Two strictly correlated electrons in a dome-shaped cloud with a power-law core

In continuous three-dimensional space, two electrons have a density ρ that is the sum of a part ∝ (1 + r²/4)⁻⁴, holding 1, and a part ∝ √(1 − r²/100) for r < 10, holding 1. Pairs at distance d repel with w = 1/d. V is the least mean repulsion of any plan, a joint distribution of the two positions with density ρ.

Bounds on the repulsion are rounded outwards (lower ones down, upper ones up). Gaps come from the printed numbers.

The distance is at most r₁ + r₂, with equality on opposite sides of the centre. Its mean is therefore at most ∫rρ ≈ 1·1.698 + 1·6.791 = 8.489, and as w is falling and convex, V ≥ w(∫rρ) ≥ 0.117. Placing the second electron at −r₁ gives V ≤ ∫ρ/(4r) ≤ 0.255. Convexity also makes it best to match small radii with large ones, since swapping partners brings two distances closer together whenever one pair has both larger radii. With N(r) the mean number within r, the optimal plan has N(r₁) = t and N(r₂) = 2 − t, for t uniform in (0, 1). The two radii meet at r = 3.38.

To bound its energy, cut t into K equal slices. Since w is convex, a pair's mean repulsion in a slice is at least w at its mean distance (Jensen), and at most the chord of w there, drawn across all distances that the positions' ranges allow (w at the least, if they are unbounded). For K = 5, with the chords from unrounded radii:
t | inner radius | outer radius | mean distance | repulsion ≥ | ≤
0 to 0.2 | 0 to 0.897 | 8.64 to ∞ | 0.639 + 9.23 | 0.1013 | 0.1158
0.2 to 0.4 | 0.897 to 1.27 | 7.62 to 8.64 | 1.09 + 8.13 | 0.1084 | 0.1092
0.4 to 0.6 | 1.27 to 1.68 | 6.52 to 7.62 | 1.47 + 7.08 | 0.1169 | 0.1179
0.6 to 0.8 | 1.68 to 2.24 | 5.15 to 6.52 | 1.938 + 5.864 | 0.1281 | 0.1302
0.8 to 1 | 2.24 to 3.38 | 3.38 to 5.15 | 2.733 + 4.274 | 0.1427 | 0.1490

Averaging over the slices, with the last upper bound standing for V in gap/V:
K | V ≥ | V ≤ | gap/V | time
1 | 0.117 | 0.297 | 150% | <0.01 s
2 | 0.1191 | 0.1467 | 23% | <0.01 s
5 | 0.11948 | 0.12442 | 4.1% | 0.02 s
20 | 0.11961 | 0.12007 | 0.38% | 0.05 s
100 | 0.119617 | 0.119666 | 0.041% | 0.2 s
500 | 0.1196181 | 0.1196353 | 0.014% | 1 s

The dual certificate is the Kantorovich potential u, with u′(r) = w′(r + f), where f is the partner's radius, and u(∞) = 0. Then u(r₁) + u(r₂) − w(d) is greatest on the plan, where it equals 0.251, so V = ∫ρu − 0.251. Uncertified values:
r | N(r) | f | w(r + f) | u(r) | u(f)
0.29 | 0.010 | 9.84 | 0.099 | 0.248 | 0.101
0.52 | 0.051 | 9.50 | 0.100 | 0.246 | 0.104
0.79 | 0.149 | 8.91 | 0.103 | 0.243 | 0.110
1.1 | 0.306 | 8.10 | 0.109 | 0.240 | 0.119
1.4 | 0.467 | 7.27 | 0.115 | 0.236 | 0.130
1.7 | 0.610 | 6.45 | 0.123 | 0.232 | 0.141
2.1 | 0.758 | 5.47 | 0.132 | 0.225 | 0.157
2.7 | 0.901 | 4.27 | 0.143 | 0.214 | 0.180
3.8 | 1.048 | 3.01 | 0.147 | 0.190 | 0.207
5.9 | 1.303 | 1.92 | 0.128 | 0.150 | 0.228
7.6 | 1.596 | 1.28 | 0.113 | 0.126 | 0.238
8.9 | 1.849 | 0.795 | 0.103 | 0.110 | 0.243